Ising network of five spins with a mode that reaches two spins

With Pauli matrices X, Y, Z, and no cut-off on the quanta, whose energy is the unit,
H = h + a†a + gV(a + a†), g = 0.6,
h = 0.5(X₁ + X₂ + X₃ + X₄ + X₅) − 0.25(Z₁Z₂ + Z₂Z₃ + Z₂Z₄ + Z₂Z₅ + Z₄Z₅),
V = Z₃ + Z₅.
Enclose the lowest energy E.

Bounds are rounded outwards (lower ones down, upper ones up). Gaps come from the printed numbers.

h has the lowest level −2.68423. With |A|² = A†A, dropping |a + gV|² leaves h − 0.36V² ≥ −3.733, where
V² = 2 + 2Z₃Z₅.
The bound ignores the commutators
C = [h, V] = −i(Y₃ + Y₅),
D = [V, C] = −2(X₃ + X₅),
C†C = 2 + 2Y₃Y₅.

Eigenstates have ⟨[H, Va]⟩ = ⟨(C − V)a − gV²⟩ = 0. Adding cg times this and its adjoint turns the square into |a + g(1 − c)V − gcC|², and leaves h − g²[(1 + c²)V² − c(1 − c)D + c²C†C]. Its lowest level, a lower bound on E for any c, is at least −3.692 at c = 0.05, −3.667 at 0.1, −3.656 at 0.15, −3.660 at 0.2 and −3.678 at 0.25 (near the best of eleven values tried, 20 ms in all). For c = 0.15 the operator is
h − 0.3681V² + 0.0459D − 0.0081C†C = −0.7524 + 0.5(X₁ + X₂ + X₄) + 0.4082(X₃ + X₅) − 0.25(Z₁Z₂ + Z₂Z₃ + Z₂Z₄ + Z₂Z₅ + Z₄Z₅) − 0.0162Y₃Y₅ − 0.7362Z₃Z₅.

The adiabatic bound works with the coordinate q = (a + a†)/2 instead. The zero-point energy of an oscillator of frequency κ gives a†a ≥ (1 − κ²)q² − (1 − κ)/2, and what is left can be minimized at each q. The lowest level of h + 1.2qV is concave in q, so it lies above its chords, and its slope is at most 2.4 in size. At q = 0, ±0.2, …, ±1.4 it is at least −2.685, −2.855, −3.202, −3.609, −4.043, −4.492, −4.949, −5.411. With κ = 0.2 the worst piece is −2.207 − 2.285q + 0.96q² − 0.4, at q ≈ 1.190, so E ≥ −3.967. A finer and wider grid gives −3.966 at κ = 0.2, and a coherent state at q = 1.15 gives E ≤ −3.510.

Ritz gives −3.120 with 1 quantum, −3.350 with 2, −3.521 with 4 and −3.548631 with 8. From below, E ≥ x if every 32×32 pivot Fₙ = h + n − x − (n + 1)g²VFₙ₊₁⁻¹V is positive, where a completed square shows Fₙ ≥ n/2 for large n. With that and Ritz at 20 quanta, E is in [−3.5487029, −3.5487028] (80 ms). Relative to the shift from h's level (≈ 0.864) the gaps are 21% (square), 12% (commutator) and 48% (adiabatic).

uncertified means | h | V² | D | C†C
lowest level at c = 0 | −2.51 | 3.38 | 2.64 | 1.15
at c = 0.15 | −2.45 | 3.54 | 2.29 | 1.13
Ritz state, with ⟨a†a⟩ ≈ 1.2 | −2.26 | 3.69 | 1.49 | 1.94

As g varies, with the lower bounds on the left:
g | square | commutator (c) | adiabatic (κ) | E | coherent state
0.15 | −2.737 | −2.727 (0.25) | −2.764 (0.85) | [−2.715, −2.714] | −2.684
0.3 | −2.906 | −2.871 (0.2) | −2.992 (0.55) | [−2.823, −2.822] | −2.696
0.45 | −3.226 | −3.162 (0.2) | −3.383 (0.3) | [−3.069, −3.068] | −2.968
0.6 | −3.733 | −3.656 (0.15) | −3.966 (0.2) | [−3.549, −3.548] | −3.510
0.9 | −5.367 | −5.307 (0.1) | −5.718 (0.1) | [−5.241, −5.240] | −5.234
1.2 | −7.806 | −7.766 (0.05) | −8.215 (0.05) | [−7.728, −7.727] | −7.725